A sum of squares for the Ising model in a tilted field on an infinite comb

Each site has a spin ½ with Pauli matrices X, Y, Z, and a string is a product of these. H is the sum of h over all shifts of the site numbers by multiples of 2. Enclose the ground-state energy per cell, e₀, for
  (a) h = Z₁Z₂ + Z₁Z₃ − 5X₁ − 5X₂ − 2Z₁ − 2Z₂
  (b) h = 4Z₁Z₂ + Z₁Z₃ − X₁ − 3X₂ − Z₁ − Z₂
  (c) h = −2Z₁Z₂ − 2Z₁Z₃ − 2X₁ − 2X₂ − Z₁ − Z₂

Bounds are rounded outwards (lower ones down, upper ones up). Unless stated otherwise, percentages come from the rounded numbers as printed.

(a) Giving each term its own lowest eigenvalue, e₀ ≥ −16. The aim is to write the energy as a constant plus squares A†A, whose means cannot be negative. H is unchanged by shifts. Average the ground state over them, and write ≃ between operators that then have equal means. In A†A, two strings with real coefficients leave a cross term only if they commute, and a relative factor i reverses that. Take
  A₁ = 3 − 2Z₁ − 10Z₃ + 10iY₃
    A₁†A₁ = 213 − 12Z₁ − 60Z₃ + 40Z₁Z₃ − 200X₃ ≃ 213 − 72Z₁ + 40Z₁Z₃ − 200X₁
  A₂ = 5 + Z₁Z₂ − 5X₂ − 2Z₂
    A₂² = 55 + 10Z₁Z₂ − 50X₂ − 20Z₂ − 4Z₁
Let W = 2A₁†A₁ + 9A₂², and compare it with the energy term by term:
operator | coefficient in W | in 90h
Z₁Z₂ | 9·10 = 90 | 90
Z₁Z₃ | 2·40 = 80 | 90
X₁ | 2·(−200) = −400 | −450
X₂ | 9·(−50) = −450 | −450
Z₁ | 2·(−72) + 9·(−4) = −180 | −180
Z₂ | 9·(−20) = −180 | −180
1 | 2·213 + 9·55 = 921 | 0
So 90h ≃ W − 921 + 10Z₁Z₃ − 50X₁. As ⟨W⟩ ≥ 0 and no string's mean exceeds 1 in size, e₀ ≥ (−921 − 10 − 50)/90 = −109/10 = −10.9.

For an upper bound, take the state (unnormalized, with Z = 1 on ↑), repeated every two sites:
  4|↑↑⟩ + 3|↑↓⟩ + 3|↓↑⟩ + 2|↓↓⟩ on sites 1 and 2, with ⟨X₁⟩ = ⟨X₂⟩ = 18/19, ⟨Z₁⟩ = ⟨Z₂⟩ = 6/19, ⟨Z₁Z₂⟩ = 1/19
A term's mean is the product of its parts' means in the blocks. This gives ⟨h⟩ = 1/19 + (6/19)·(6/19) − 5·(18/19) − 5·(18/19) − 2·(6/19) − 2·(6/19) = −3821/361 ≤ −10.5844.

Hence −10.9 ≤ e₀ ≤ −10.5844, a gap of 3.0% of the trial energy's depth below the spectrum's mean (at 0). A ring of 12 sites gives −10.661 (uncertified). Of the unrounded lower bound's slack in that ring, in shares rounded to add up, the squares in turn hold 28%, 19%, and the leftover terms 53%.

(b) Term by term, e₀ ≥ −11. Average as before. Take
  A₁ = 2 − 12X₁ − iY₁ + 6iZ₁Y₂ + 10iY₁Z₃
    A₁†A₁ = 285 − 48X₁ − 24Z₁ − 144Y₁Y₂ + 240Z₁Z₃ − 20Z₃ ≃ 285 − 48X₁ − 44Z₁ − 144Y₁Y₂ + 240Z₁Z₃
  A₂ = 5 + 4Z₁Z₂ − 3X₂ − Z₂ − iY₁Z₂
    A₂†A₂ = 52 + 40Z₁Z₂ − 30X₂ − 10Z₂ − 8Z₁ − 8X₁ + 6Y₁Y₂
Let W = A₁†A₁ + 24A₂†A₂:
operator | in W | in 240h
Z₁Z₂ | 24·40 = 960 | 960
Z₁Z₃ | 240 | 240
X₁ | −48 + 24·(−8) = −240 | −240
X₂ | 24·(−30) = −720 | −720
Z₁ | −44 + 24·(−8) = −236 | −240
Z₂ | 24·(−10) = −240 | −240
Y₁Y₂ | −144 + 24·6 = 0 | 0
1 | 285 + 24·52 = 1533 | 0
So 240h ≃ W − 1533 − 4Z₁. Thus e₀ ≥ (−1533 − 4)/240 = −1537/240 ≥ −6.4042.

For an upper bound, take these blocks side by side, repeated every four sites:
  |↑↑⟩ + |↑↓⟩ + 7|↓↑⟩ + 2|↓↓⟩ on sites 1 and 2, with ⟨X₁⟩ = 18/55, ⟨Z₁⟩ = −51/55, ⟨X₂⟩ = 6/11, ⟨Z₂⟩ = 9/11, ⟨Z₁Z₂⟩ = −9/11
  3|↑↑⟩ + 7|↑↓⟩ + |↓↑⟩ + |↓↓⟩ on sites 3 and 4, with ⟨X₃⟩ = 1/3, ⟨Z₃⟩ = 14/15, ⟨X₄⟩ = 11/15, ⟨Z₄⟩ = ⟨Z₃Z₄⟩ = −2/3
The terms of h and of its shift by 2 give e₀ ≤ [4·(−9/11) + (−51/55)·(14/15) − 18/55 − 3·(6/11) + 51/55 − 9/11 + 4·(−2/3) + (14/15)·(−51/55) − 1/3 − 3·(11/15) − 14/15 + 2/3]/2 = −5084/825 ≤ −6.1624.

Hence −6.4042 ≤ e₀ ≤ −6.1624, a gap of 3.9% of the trial energy's depth below the spectrum's mean (at 0). A ring of 12 sites gives −6.182. The squares hold 59%, 34%, and the leftover terms 7%.

(c) Term by term, e₀ ≥ −10. Average as before. Take
  A₁ = 5 − 4Z₁Z₃ − 6X₁ − 2Z₁ + 2Z₃ − 3iY₁
    A₁†A₁ = 94 − 48Z₁Z₃ − 48X₁ − 72Z₁ + 36Z₃ ≃ 94 − 48Z₁Z₃ − 48X₁ − 36Z₁
  A₂ = 4 − 2Z₁Z₂ − 2X₂ − Z₂
    A₂² = 25 − 16Z₁Z₂ − 16X₂ − 8Z₂ + 4Z₁
Let W = A₁†A₁ + 3A₂²:
operator | in W | in 24h
Z₁Z₂ | 3·(−16) = −48 | −48
Z₁Z₃ | −48 | −48
X₁ | −48 | −48
X₂ | 3·(−16) = −48 | −48
Z₁ | −36 + 3·4 = −24 | −24
Z₂ | 3·(−8) = −24 | −24
1 | 94 + 3·25 = 169 | 0
So 24h ≃ W − 169. As ⟨W⟩ ≥ 0, e₀ ≥ −169/24 ≥ −7.0417.

For an upper bound, take these blocks side by side, repeated every two sites:
  6|↑⟩ + |↓⟩ on site 1, with ⟨X₁⟩ = 12/37, ⟨Z₁⟩ = 35/37
  3|↑⟩ + |↓⟩ on site 2, with ⟨X₂⟩ = 3/5, ⟨Z₂⟩ = 4/5
This gives ⟨h⟩ = −2·(35/37)·(4/5) − 2·(35/37)·(35/37) − 2·(12/37) − 2·(3/5) − 35/37 − 4/5 = −9443/1369 ≤ −6.8977.

Hence −7.0417 ≤ e₀ ≤ −6.8977, a gap of 2.1% of the trial energy's depth below the spectrum's mean (at 0). A ring of 12 sites gives −6.913. The squares hold 53%, 47%.